C–H stretches of dimethylphosphine with 3 quanta

In dimethylphosphine (SMILES CPC), take 3 C–H bonds that share their C atom, namely those of one CH₃ group, and no other motion. With Δrᵢ a bond's extension and Morse parameters a = (1.93, 1.96, 1.93) Å⁻¹, let xᵢ = aᵢΔrᵢ ∈ ℝ, pᵢ = −i∂/∂xᵢ and yᵢ = 1 − exp(−xᵢ). Masses, angles and B3LYP/def2-SVP force constants, rounded, give in cm⁻¹

H = 67.5(p₁² + p₃²) + 69.7p₂² − 3.44p₁p₂ − 3.15p₁p₃ − 3.4p₂p₃ + 35900y₁² + 34500y₂² + 35800y₃² + 200y₁y₂ + 240y₁y₃ + 220y₂y₃.

With eigenvalues E₀ ≤ E₁ ≤ … counted by multiplicity, enclose the cluster E₁₀ to E₁₉, in which the bonds share 3 quanta. All claims are about this model, not about experiment.

Bounds, including derived ones and the highest Ritz value, are rounded outwards (lower ones down, upper ones up), and the fraction paid for each cross term is rounded up. Percentages come from the printed numbers.

Uncoupled, the Morse levels are 3113.358(v + ½) − 67.5(v + ½)² for bond 1, 3101.387(v + ½) − 69.7(v + ½)² for bond 2 and 3109.019(v + ½) − 67.5(v + ½)² for bond 3. In products of those states the cluster's diagonal energies are 13142.4 for |300⟩; 13396.8 for |210⟩; 13408.9 for |201⟩; 13376.0 for |120⟩; 13527.9 for |111⟩; 13404.6 for |102⟩; 13080.0 for |030⟩; 13371.7 for |021⟩; 13388.2 for |012⟩; 13129.4 for |003⟩. Moving one quantum gives elements such as ⟨300|H|210⟩ = −52.0, ⟨300|H|201⟩ = −46.8, ⟨210|H|201⟩ = −31.4, ⟨210|H|120⟩ = −60.0 and ⟨210|H|111⟩ = −39.7; for harmonic bonds 1 and 2 with a single quantum it would be −1.72·22.65 + 100/22.65 = −34.5, where 22.65 is the geometric mean of √(35900/67.5) and √(34500/69.7). The eigenvalues of this block are the usual local-mode estimate, and are not bounds.

To count levels, pay for each cross term out of its two squares (2|ab| ≤ a² + b²). That leaves (0.95, 0.949, 0.951) of the pᵢ² terms and (0.993, 0.993, 0.992) of the yᵢ² terms, so H is at least a sum of Morse oscillators with levels 3023.887(v + ½) − 64.125(v + ½)² for bond 1, 3010.674(v + ½) − 66.1453(v + ½)² for bond 2 and 3019.740(v + ½) − 64.1925(v + ½)² for bond 3. It gives E₁₀ ≥ 12716.8, which is 340 too low. But it has just 20 states with at most 3 quanta, and the lowest of the others, |040⟩, proves E₂₀ ≥ 15198.3.

That is 1628 above the highest Ritz value in those 20 products, 13570.06, so Temple's inequality, with that Ritz vector's variance, gives E₁₉ ≥ 13562.28. For the other levels it would divide by spacings inside the cluster. Lehmann's method needs only the outer gap: if (H − λ)(H − 15198.3) is negative on a j-dimensional space, then E_(20−j) > λ. The table gives the distance between Lehmann's and Ritz's bounds before rounding (but with their floating-point margins), for three levels and for the widest in the cluster, which is also given relative to the cluster's spread of 512.

quanta in the basis | functions | E₀ | E₁₀ | E₁₉ | widest | widest/spread | time
≤ 3 | 20 | 0.0037 | 8.3 | 7.7 | 15 | 2.9% | 50 ms
≤ 5 | 56 | 4.7×10⁻⁵ | 1.4 | 1.1 | 2.2 | 0.43% | 90 ms
≤ 7 | 120 | 1.7×10⁻⁶ | 0.029 | 0.023 | 0.033 | 0.0064% | 200 ms
≤ 9 | 220 | 8.1×10⁻⁷ | 0.0013 | 0.00067 | 0.0013 | 0.00025% | 800 ms

The best enclosures are 4610.15711 ≤ E₀ ≤ 4610.15712 and the following. The last column is the Ritz state's weight on products with all quanta in one bond, uncertified.

level | enclosure | block's eigenvalue | which is | weight
E₁₀ | [13056.3132, 13056.3146] | 13059.21 | too high | 0.91
E₁₁ | [13104.9662, 13104.9674] | 13107.87 | too high | 0.90
E₁₂ | [13118.6038, 13118.6050] | 13121.46 | too high | 0.92
E₁₃ | [13282.5595, 13282.5608] | 13286.19 | too high | 0.14
E₁₄ | [13341.7064, 13341.7074] | 13344.68 | too high | 0.04
E₁₅ | [13357.4753, 13357.4763] | 13360.50 | too high | 0.04
E₁₆ | [13440.8229, 13440.8237] | 13442.71 | too high | 0.02
E₁₇ | [13447.2581, 13447.2590] | 13449.14 | too high | 0.03
E₁₈ | [13482.7386, 13482.7393] | 13484.37 | too high | 0.0008
E₁₉ | [13567.8216, 13567.8224] | 13569.83 | too high | 0.004

The same calculation encloses the lower clusters. The lowest 3 levels of a cluster span [97.921, 97.922] with 1 quantum, [63.736, 63.737] with 2 and [62.289, 62.292] with 3. So for these C–H bonds the span provably shrinks from 1 to 3 quanta.

Gaps and ratios use the printed bounds unless stated. Intermediate decimals and uncertified values are each rounded from full precision.